Weighted clusters for the spin-1 bilinear-biquadratic model on the kisrhombille lattice, J = (1, 1, 1), b = 0.2

Spins 1 sit on the infinite kisrhombille lattice (the dual of the tiling 4.6.12). Its 2D cell has six sites (A, B1, B2, C1 to C3), and B1(−1,0) is B1 shifted by (−1,0) cells. Each cell's 18 bonds form three symmetry classes:
class 1, J₁ = 1: A–B1, A–B1(−1,0), A–B1(−1,1), A–B2, A–B2(0,1), A–B2(−1,1) (making a connected net)
class 2, J₂ = 1: B1–C1, B1–C2, B1–C3(1,0), B2–C1, B2–C2(0,−1), B2–C3 (making a connected net)
class 3, J₃ = 1: A–C1, A–C1(−1,1), A–C2, A–C2(−1,0), A–C3, A–C3(0,1) (making a connected net)
H = Σ J [Sᵢ·Sⱼ + b (Sᵢ·Sⱼ)²] counts each bond once, with b = 0.2 and ħ = 1. Bound the ground-state energy per site, e.

Bounds are rounded outwards (lower ones down, upper ones up), and a tiny safety margin can shift even round values. Unless stated otherwise, gaps and percentages come from the printed numbers.

Let c₁, c₂, c₃ be the means of ⟨S·S⟩ over each class and q₁, q₂, q₃ those of ⟨(S·S)²⟩ over each class. Then e = c₁ + c₂ + c₃ + 0.2 q₁ + 0.2 q₂ + 0.2 q₃. One bond has S·S = −2, −1, 1 at total spin 0, 1, 2, with levels −1.2, −0.8, 1.2. Term by term, e ≥ −3 × 1.2 = −3.6000.

Any state bounds e from above. These repeat a unit along the given cell vectors, perhaps with commuting or disjoint gates on top, so that interval arithmetic can evaluate them on the infinite lattice.
optimized unit | repeated by | e ≤
six unentangled spins | (1,0) (0,1) | −0.5707
one 10-site and one 8-site cluster | (1,0) (1,−3) | −0.7448
one 10-site and one 8-site cluster joined by five 3-site gates | (1,0) (1,−3) | −0.8141

For Anderson's cluster bound, spread one cell's total couplings, 6 for c₁, 6 for c₂, 6 for c₃, 1.2 for q₁, 1.2 for q₂ and 1.2 for q₃, over the matching terms in a cluster, to make an operator W. Averaged over its symmetry copies, ⟨W⟩ = 6e in the ground state, so e ≥ λ/6 for its lowest eigenvalue λ. The weights can be tuned, and other terms added with weights that cancel over equivalent places, since neither changes that average. These are six of 49 clusters tried with tuned weights, each the best trade-off of bound and simplicity in its size range, except V, picked as a weaker contrast:
I, A with three of its twelve neighbours: A, B1, C1, C2
II, C1 with its four neighbours: C1, B1, B2, A, A(1,−1)
III, B1 with its six neighbours: B1, C1, C2, C3(1,0), A, A(1,0), A(1,−1)
IV, A with seven of its twelve neighbours: A, B1, C1, C2, B2, B2(0,1), C3, C3(0,1)
V, a class-1 square with four of its 21 neighbours: A, B1, A(1,0), B2(0,1), C1, C1(0,1), C3(1,0), C3(0,1)
VI, A with nine of its twelve neighbours: A, B1, C1, C2, B2, B2(0,1), C3, C3(0,1), B1(−1,0), B1(−1,1)

The table has certified lower bounds on e, with the number of free weights in brackets. The gap is from a row's best bound to the best trial state's energy, relative to 1.6141, that state's depth below the infinite-temperature energy 0.8.
cluster | sites | bonds by class | equal weights | tuned weights | added pair terms | added four-site terms | gap | seconds
I | 4 | 1+2+2 | −1.7484 | none free | none free | none free | 58% | <0.1
II | 5 | 4+2+2 | −1.4001 | none free | none free | none free | 36% | 0.1
III | 7 | 3+3+6 | −1.1531 | none free | none free | none free | 21% | <0.1
IV | 8 | 3+6+4 | −1.1642 | −1.1215 (8) | −1.1184 (12) | −1.1091 (32) | 18% | 2
V | 8 | 4+4+4 | −1.4833 | none free | none free | none free | 41% | 0.1
VI | 10 | 5+8+4 | −1.0756 | −1.0385 (12) | −1.0335 (28) | not run | 14% | 31
On VI, tuned weights close 14% of the gap from −1.0756 and added pair terms 1.9%. The 7 sites of III beat the 8 of V by 0.3302.

Number the sites of VI from 1 to 10. Each row's terms share its weight evenly.
for | terms | equal weight | mean in a ground state of that W | tuned weight
c₁ | 1–2 | 1.2 | −0.327 | 1.38
c₁ | 1–5, 1–6 | 2.4 | −0.372 | 2.59
c₁ | 1–9, 1–10 | 2.4 | −0.699 | 2.03
c₂ | 2–3, 2–4 | 1.5 | −0.915 | 2.08
c₂ | 3–5, 4–6 | 1.5 | −0.922 | 1.88
c₂ | 5–7, 6–8 | 1.5 | −0.918 | 1.34
c₂ | 7–9, 8–10 | 1.5 | −0.817 | 0.7
c₃ | 1–3, 1–4 | 3 | −0.640 | 3.13
c₃ | 1–7, 1–8 | 3 | −0.543 | 2.87
q₁ | 1–2 | 0.24 | 1.276 | 0.04
q₁ | 1–5, 1–6 | 0.48 | 1.319 | 0.27
q₁ | 1–9, 1–10 | 0.48 | 1.577 | 0.89
q₂ | 2–3, 2–4 | 0.3 | 1.764 | 0.61
q₂ | 3–5, 4–6 | 0.3 | 1.637 | 0.47
q₂ | 5–7, 6–8 | 0.3 | 1.915 | 0.35
q₂ | 7–9, 8–10 | 0.3 | 1.274 | −0.23
q₃ | 1–3, 1–4 | 0.6 | 1.518 | 0.47
q₃ | 1–7, 1–8 | 0.6 | 1.384 | 0.73
Equal weights let c₁ be −0.699 on 1–9 but −0.327 on the equivalent 1–2. Tuning gives these two terms the weights 1.0 and 1.4, and both means become −0.508 in a mixture of the tuned W's lowest states. For total Sᶻ = 1, 2, 3, 4, 5, W's lowest levels are −6.2310, −6.2310, −6.2310, −6.1848, −5.9105, and no other sector goes below the least of them. With these rounded weights, interval Cholesky factorization proves W ≥ −6.2311, so e ≥ −1.0386. The table's −1.0385 comes from a separate certificate, with the weights tuned to seven decimals.

That optimum still tells apart operators that the lattice makes equivalent. Added terms equalize the sets (a), (b) and (c) in turn, each the best of up to four tried, using five of the 16 further free weights.
set | added terms | mean just before its turn | weight
(a) | S·S on 2–9, 2–10 | 0.802 | 0.043
(a) | S·S on 5–6 | 0.719 | −0.118
(a) | S·S on 9–10 | 0.869 | 0.075
(b) | S·S on 2–5, 2–6 | 0.860 | −0.284
(b) | S·S on 5–9, 6–10 | 0.894 | 0.284
(c) | (S·S)² on 2–7, 2–8 | 1.555 | 0.049
(c) | (S·S)² on 3–6, 4–5 | 1.550 | 0.052
(c) | (S·S)² on 3–9, 4–10 | 1.512 | −0.101
The 18 earlier weights are now 1.348, 2.597, 2.055, 1.988, 1.812, 1.466, 0.734, 3.022, 2.978, 0.111, 0.309, 0.78, 0.579, 0.517, 0.332, −0.228, 0.491, 0.709. With this rounding, W ≥ −6.2092, so e ≥ −1.0349, a gain of 0.0037. With unrounded weights, the three steps bring 73.2%, 17.3% and 9.5% of the gain. The table's −1.0335 comes from a separate certificate, with all 28 free weights tuned to seven decimals.

The best lower bound is the table's entry for VI with added pair terms, whose certificate isn't printed. So −1.0335 ≤ e ≤ −0.8141, which is 0.2434 to 0.4628 below the unentangled state's −0.5707.
uncertified mean | optimum of cluster VI | best trial state | difference × coefficient in e
c₁ | −0.5056 | −0.4758 | 0.0298
c₂ | −0.8560 | −0.6929 | 0.1631
c₃ | −0.5646 | −0.5515 | 0.0131
q₁ | 1.4175 | 1.4777 | 0.0120
q₂ | 1.6275 | 1.5432 | −0.0169
q₃ | 1.4191 | 1.5098 | 0.0181
The last column adds up to 0.2192, which differs from cluster VI's gap of 0.2194 owing to rounding.

Retuning cluster IV, without added terms, at other values of b gives these bounds, beside some of its uncertified means:
b | e ≥ | q₁ | q₂ | q₃
−0.4 | −4.4319 | 2.11 | 2.71 | 2.02
−0.2 | −3.1202 | 1.98 | 2.31 | 1.65
0 | −2.0502 | 1.56 | 1.90 | 1.44
0.4 | −0.2704 | 1.34 | 1.33 | 1.41
0.6 | 0.5213 | 1.29 | 1.18 | 1.39
1 | 2.0048 | 1.17 | 1.15 | 1.19
Used as a trial state at another b, the original ground state has energy e + (q₁ + q₂ + q₃)(b − 0.2), which can't be below that row's bound. Since e ≤ −0.8141, b = 1 gives q₁ + q₂ + q₃ ≥ (2.0048 + 0.8141)/0.8 ≥ 3.523 and b = −0.2 gives q₁ + q₂ + q₃ ≤ (−3.1202 + 0.8141)/(−0.4) ≤ 5.766.